Extended Bose–Hubbard model on the body-centred cubic lattice at fixed chemical potential: moment bootstrap

Each site of the infinite body-centred cubic lattice holds any number of bosons, n = b†b. A site has 8 neighbours.
H = −Σ_⟨ij⟩ (b_i†b_j + h.c.) + Σ_⟨ij⟩ n_i n_j + 10 Σ n_i(n_i − 1) − 13 Σ n_i.
Bound e, the lowest energy per site over all particle numbers.

Bounds and proved ranges are rounded outwards (lower ends down, upper ends up). Gaps come from the rounded bounds.

For a first lower bound, dropping (b_i − b_j)†(b_i − b_j) ≥ 0 and n_i n_j ≥ 0 from every bond leaves 10n(n − 1) − 21n on each site. For n = 0, 1, 2, … this convex function starts 0, −21, −22, −3, 36, so e ≥ −22.

Trial states give the upper bounds −11.25 from a mean-field product with ⟨n⟩ = 0.98 and |⟨b⟩| = 0.84; −11.31 from a product of clusters of 4 sites.

The bootstrap works with the moments of a large periodic lattice's ground state, which stays a ground state when averaged over the space group, complex conjugation and the global phase. Let 1 be a neighbour of site 0, and average over the choices. Then
e = −13⟨n⟩ + 10⟨b†²b²⟩ − 8⟨b₀†b₁⟩ + 4⟨n₀n₁⟩.
Minimizing this under constraints that the ground state obeys gives a lower bound. For any operators O, the matrix ⟨O†O′⟩ is positive (positivity), and ⟨[H, O]⟩ = 0 (stationarity). As no O can lower the energy, the matrix G(O, O′) = ½⟨O†[H, O′] + O′†[H, O]⟩ is positive too (stability). For example,
G(b, b) = 13⟨n⟩ − 20⟨b†²b²⟩ + 8⟨b₀†b₁⟩ − 8⟨n₀n₁⟩
G(b†, b†) = −13 + 35⟨n⟩ + 20⟨b†²b²⟩ − 8⟨b₀†b₁⟩ + 8⟨n₀n₁⟩
G(n, n) = 8⟨b₀†b₁⟩
G(b², b²) = 6⟨b†²b²⟩ − 40⟨b†³b³⟩ + 16⟨b₀†²b₀b₁⟩ − 16⟨b₀†²b₁†b₀²b₁⟩
G(b†b², b†b²) = −7⟨b†²b²⟩ − 47⟨b†³b³⟩ − 20⟨b†⁴b⁴⟩ + 16⟨b₀†²b₀b₁⟩ − 8⟨b₀†²b₁†b₀²b₁⟩ + 8⟨b₀†³b₀²b₁⟩ − 8⟨b₀†³b₁†b₀³b₁⟩
G(b†², b†²) = −12 + 248⟨n⟩ + 234⟨b†²b²⟩ + 40⟨b†³b³⟩ − 32⟨b₀†b₁⟩ + 64⟨n₀n₁⟩ − 16⟨b₀†²b₀b₁⟩ + 16⟨b₀†²b₁†b₀²b₁⟩
G(b, b†b²) = −7⟨b†²b²⟩ − 20⟨b†³b³⟩ + 8⟨b₀†²b₀b₁⟩ − 8⟨b₀†²b₁†b₀²b₁⟩

The first rung is positivity for the operators 1, b₀², b₀³, and b, b† and n on site 0 and its 8 neighbours. Later rungs add stationarity and stability, which grow with the moments in use, and these groups of operators with their adjoints (not counting any that the first rung has):
hops (16 operators): b_i†b_j, n_j on bonds at site 0
cubics (82 operators): b_i, n_i b_i, n_i b_j, b_i†b_j² on the hops' bonds
pairs (33 operators): b_i², b_i b_j there
quartics (49 operators): b_i†²b_i², b_i†²b_i b_j, n_i n_j there
integers: ⟨O†(n₀ − m)(n₀ − m − 1)O′⟩ is positive, for m = 0…3 and O of degree 2 or less
Each dual certificate is checked in interval arithmetic. Its residual is controlled by a priori bounds ⟨b†ᵏbᵏ⟩ ≤ 2.1, 2.2, 1.6, 1.2, … for k = 1, 2, …, which follow from G(bᵏ, bᵏ) ≥ 0.

Each row keeps the earlier constraints. Where there was a choice, the first column shows the gap that each candidate would leave, and the best was taken. Gaps to −11.31 are relative to the size of the best trial state's hopping energy, which is 5.70.
gap if added | added | moments | largest matrix | e ≥ | gap | seconds (other candidates excluded)
– | first rung | 11 | 10 | −17.17 | 103% | 0.03
– | stationarity and stability | 30 | 10 | −17.17 | 103% | 0.04
hops 24%, cubics 31%, pairs 103%, quartics 100%, integers 100% | hops | 124 | 26 | −12.70 | 24% | 0.2
cubics 16%, pairs 19%, quartics 15%, integers 24% | quartics | 291 | 75 | −12.14 | 15% | 0.7
cubics 12%, pairs 14%, integers 13% | cubics | 930 | 75 | −11.98 | 12% | 7
pairs 12%, integers 12% | integers | 930 | 75 | −11.97 | 12% | 6
– | pairs | 930 | 75 | −11.97 | 12% | 8
The last rung has 34 stationarity equations. Its gap is 19% without stability, 17% without hops, 13% without quartics, 13% without cubics and still 12% without any one of integers, pairs or stationarity.

Some optimal moments of the first and last rungs follow. They are uncertified, and quantities at an optimum use their unrounded values. Extremizing a moment on the last rung, with the energy held below the best trial state's, proves a range for it. A dash marks a first-rung moment that isn't in e, or a range that wasn't calculated.
moment | first rung | last rung | proved range
⟨n⟩ | 1.11 | 1.00 | 0.87 to 1.10
⟨b†²b²⟩ | 0.12 | 0.32 | 0.15 to 0.45
⟨b₀†b₁⟩ | 1.11 | 0.75 | 0.49 to 0.84
⟨n₀n₁⟩ | 1.226 | 0.945 | –
⟨b†³b³⟩ | – | 0.040 | –
At the last optimum, G(b, b†b²)² ≤ G(b, b) G(b†b², b†b²) reads 1.37² ≤ 4.96 × 1.81. The bounds leave open whether the density is exactly 1. In all, −11.97 ≤ e ≤ −11.31. Fitted to the last rung's moments, the operator A ≈ b₀ + 1.39n₀b₀ − 0.17 Σ_j b_j + 0.018n₀ Σ_j b_j − 0.13 Σ_j n_j b_j has ⟨A†A⟩ = 0.0060 before rounding, against 1.0 for its first term alone, so its square is a nearly tight constraint.

With stationarity, stability, hops, quartics and cubics added, at other chemical potentials:
coefficient of Σ n | e ≥ | trial state's e | ⟨n⟩
−3 | −3.88 | −3.37 | 0.47 to 0.74
−8 | −7.48 | −6.84 | 0.66 to 0.95
−18 | −17.38 | −16.66 | 1.02 to 1.30
−23 | −23.69 | −22.90 | 1.20 to 1.48